The second F° level of three bosons on a centre of charge 18, by projecting the repulsion

Three identical spinless bosons of unit mass and charge −1 move around a fixed charge Z = 18. In the continuum and in atomic units, H = Σᵢ(pᵢ²/2 − 18/rᵢ) + Σᵢ<ⱼ 1/rᵢⱼ. The sector F° has L = 3 and odd parity, with multiplets at E₁ ≤ E₂ ≤ …. Enclose E₂.

Bounds and ranges are rounded outwards (lower ends down, upper ends up), with the blocks' levels rounded down. The shares kept and each step's gap come from the printed numbers.

Without repulsion the orbitals lie at −162/n², and F° begins with 1s²4f at −334.125; 1s²5f at −330.48; 1s²6f at −328.5. So E₂ ≥ −330.48. As Z → ∞ the second level becomes 1s²5f. The hydrogenic Slater integrals of 1s²5f, in units of Z, are F⁰ = 5/8 for 1s²; F⁰ = 0.04000, G³ = 1.160×10⁻⁵ for 1s5f.

For a projector P on pair functions, Cauchy–Schwarz gives 1/r₁₂ ≥ P(P r₁₂ P)⁻¹P (Bazley). With a single function this replaces ⟨1/r₁₂⟩ by 1/⟨r₁₂⟩. At Z = 18 the three pairs of 1s²5f F° are:
pair | number | ⟨1/r₁₂⟩ | ⟨r₁₂⟩ | share kept
1s² S | 1 | F⁰ = 11.25 | 0.1215 | 73%
1s5f F° | 2 | F⁰ + G³/7 = 0.7200 | 1.752 | 79%
Summed over pairs, that keeps 9.37 of a repulsion of 12.7.

Let P cover all pairs from 1s, 4f–5f, so that a boson outside this set feels no repulsion. Lower all omitted orbitals of each l to the first of them, written for instance ≥6f (Fox). This comparison Hamiltonian splits into blocks. The inner block, with all three in the set, has 14 states, starting at −323.845 and −321.007. The others have infinitely degenerate levels. Here are the lowest few, one for each symmetry of the core, which is named by its largest component:
1s² S + ≥6f: −315.772 − 162/36 ≥ −320.272
1s + ≥2p, ≥3d: −162.000 − 162/4 − 162/9 ≥ −220.500
No such block undercuts −321.007, so E₂ ≥ −321.007.

Next we add hydrogenic shells or compact orbitals r^(l+j) exp(−36r), j = 0, 1, …, whose one-boson levels are also replaced by lower bounds. Compact (1,1) means one s and one p in all. At each step E₂ lies above the lesser of the two block columns, and below full CI in the same orbitals, all verified in interval arithmetic. Gaps are relative to 12.467, the best CI energy's rise above −330.48, and times leave out the integrals and the other moves.
step | added | states | inner block's second level | lowest other block | CI | gap | seconds | other moves tried, and their gaps
1 | 1s, 4f–5f | 14 | −321.007 | S + ≥6f at −320.272 | −317.691 | 27% | 0.06 | –
2 | compact (1,1) | 30 | −318.959 | S + ≥6f at −318.224 | −317.757 | 9.6% | 0.02 | 6f: 25%
3 | compact (2,2,1) | 78 | −318.532 | S + ≥6f at −317.797 | −317.824 | 5.7% | 0.04 | 6f: 8.1%
4 | 6f | 138 | −318.489 | S + ≥7f at −316.604 | −317.966 | 4.2% | 0.07 | compact (3,3,2,1): 4.6%
5 | compact (3,3,2,1) | 393 | −318.367 | S + ≥7f at −316.483 | −317.984 | 3.1% | 0.3 | 7f: 4.0%
6 | compact (5,4,3,2) | 917 | −318.307 | S + ≥7f at −316.424 | −317.989 | 2.6% | 0.1 | 7f: 2.8%
7 | compact (7,6,5,4,3) | 4239 | −318.237 | S + ≥7f at −316.359 | −317.990 | 2.0% | 0.4 | 7f: 2.3%
8 | 7f | 4912 | −318.223 | S + ≥8f at −315.584 | −318.005 | 1.7% | 0.6 | –
9 | 8f | 5660 | −318.216 | S + ≥9f at −315.052 | −318.010 | 1.7% | 0.7 | –
10 | 9f | 6490 | −318.212 | S + ≥10f at −314.672 | −318.013 | 1.6% | 0.7 | –
Thus −318.212 ≤ E₂ ≤ −318.013, from step 10.

These diagnostics are uncertified, and use unrounded values. The last CI state's repulsion of 12.2 comes mainly from the pair symmetries below. The fourth column is the share that the projection misses in each step's own CI state. The last is how far the second inner level, whichever state that then is, falls if this symmetry's repulsion is dropped.
symmetry | pairs | repulsion | missed at steps 1–10 | fall
S | 1.00 | 10.9 | 27%, 6.6%, 3.4%, 3.4%, 2.4%, 1.9%, 1.3%, 1.3%, 1.3%, 1.3% | 10.9
F° | 2.00 | 1.29 | 18%, 18%, 18%, 7.0%, 6.9%, 6.7%, 5.5%, 3.9%, 3.3%, 3.0% | 1.32
In all 0.18 is missed, 79% of it in S pairs, against a last gap of 0.199. Traces aside, the CI state (in brackets, the inner block's) has 2.000 (2.000) s and 1.000 (1.000) f bosons, and in unscreened orbitals it includes 90.3% (93.0%) 1s²5f, 6.7% (4.6%) 1s²6f and 2.2% (1.8%) 1s²4f.

The F° continuum starts at the lowest S level of two bosons, which a separate calculation puts in [−312.91, −312.90]. So E₂ is bound by 5.10 to 5.32. Step 10's other eigenvalues put E₁ in [−321.088, −320.898]. With the inner block's next level in place of its second, the lower bound on E₃ first clears −318.013 at step 3, with −317.797, and reaches −316.646 at step 10, which proves E₃ − E₂ ≥ 1.367.

Beyond first order, Δ = E₂ + (51/50)Z² − 0.70500Z lies in [−0.422, −0.223]. Projection and CI at other charges give:
Z = 6 (1s, 4f–8f + 25 compact): E₂ in [−32.768, −32.725], Δ in [−0.278, −0.235]
Z = 10 (1s, 4f–8f + 25 compact): E₂ in [−95.271, −95.180], Δ in [−0.321, −0.230]